Temple and Schur bounds for Fe₂Mn₂ as a square with coupled diagonals

Sites 1, 3 are Fe³⁺ (s = 5/2); sites 2, 4 are Mn²⁺ (s = 5/2). H = Σ J Sᵢ·Sⱼ over 6 bonds (model values, cm⁻¹):
J = 20 on 1–3
J = 6 on 2–4
J = 4 on 1–2, 1–4, 2–3
J = 3 on 3–4
Bound E(S), the lowest energy of total spin S, and find the ground state's spin.

Bounds are rounded outwards (lower ones down, upper ones up), and the squared elements w and the terms of Schur's sum are rounded up. Errors and differences come from the printed numbers.

With S(…) summing spins, H is H₀ = 20 S₁·S₃ + 6 S₂·S₄ + 4 S(1,3)·S(2,4) plus V = −S₃·S₄. If S(1,3) and S(2,4) have spins a and b, H₀ has Kambe's levels ε = 8 a(a+1) + b(b+1) + 2 S(S+1) − 227.5. Also −S₃·S₄ ≥ −(5/2)×(5/2) = −6.25.

By Weyl, a sector's nth level is at least its nth ε − 6.25; ρ is this bound for n = 2. Its first Kambe state has ⟨H⟩ = η ≥ E, where each bond of V adds J × projection factors × the dot product of the groups it joins. V's squared elements w to other states follow from 6j symbols, and only nonzero ones are listed. Temple gives E ≥ η − Σw/(ρ − η) if η < ρ. The Schur complement gives E ≥ L if L < ρ and Σ w/(ε − 6.25 − L) ≤ η − L.

S = 0, 6 multiplets: (a, b) = (0, 0) at ε = −227.5, (1, 1) at −209.5, (2, 2) at −173.5, (3, 3) at −119.5, …
  η = −227.5 + 0 = −227.5, and ρ = −215.75.
  To (1, 1) at −209.5: w < 25.53
  Temple: E ≥ −227.5 − 25.53/11.75 ≥ −229.68.
  Schur: L = −229.38 works, as 25.53/13.63 ≤ 1.874 ≤ 1.88.

S = 1, 15 multiplets: (a, b) = (0, 1) at ε = −221.5, (1, 0) at −207.5, (1, 1) at −205.5, (1, 2) at −201.5, …
  η = −221.5 + 0 = −221.5, and ρ = −213.75.
  To (1, 0) at −207.5: w < 8.507
  To (1, 1) at −205.5: w < 1.459
  To (1, 2) at −201.5: w < 15.56
  Temple: E ≥ −221.5 − 25.526/7.75 ≥ −224.80.
  Schur: L = −223.49 works, as 8.507/9.74 + 1.459/11.74 + 15.56/15.74 ≤ 0.874 + 0.125 + 0.989 = 1.988 ≤ 1.99.

Diagonalization certifies −228.80828 ≤ E(0) ≤ −228.80827. Errors from that upper end, relative to η − E ≈ −227.5 + 228.80827 = 1.30827, with Schur and Ritz keeping the lowest Kambe states exactly:
  Weyl: ≥ −233.75 (378%)
  Temple: ≥ −229.68 (67%)
  1 state: ≥ −229.38 (44%), ≤ −227.5 (100%)
  2 states: ≥ −228.8113 (0.23%), ≤ −228.789 (1.5%)
  3 states: ≥ −228.80828 (<0.01%), ≤ −228.80823 (<0.01%)
Second-order perturbation theory, −227.5 − 25.53/18 ≈ −228.92, is too low by 8.5% of η − E.

For other spins Weyl gives E(2) ≥ −215.75 from (0, 2), E(3) ≥ −197.75 from (0, 3), E(4) ≥ −173.75 from (0, 4), and no less for the rest. So S = 0 is lowest, by between −223.49 + 228.80827 = 5.31827 and −221.5 + 228.80828 = 7.30828 cm⁻¹.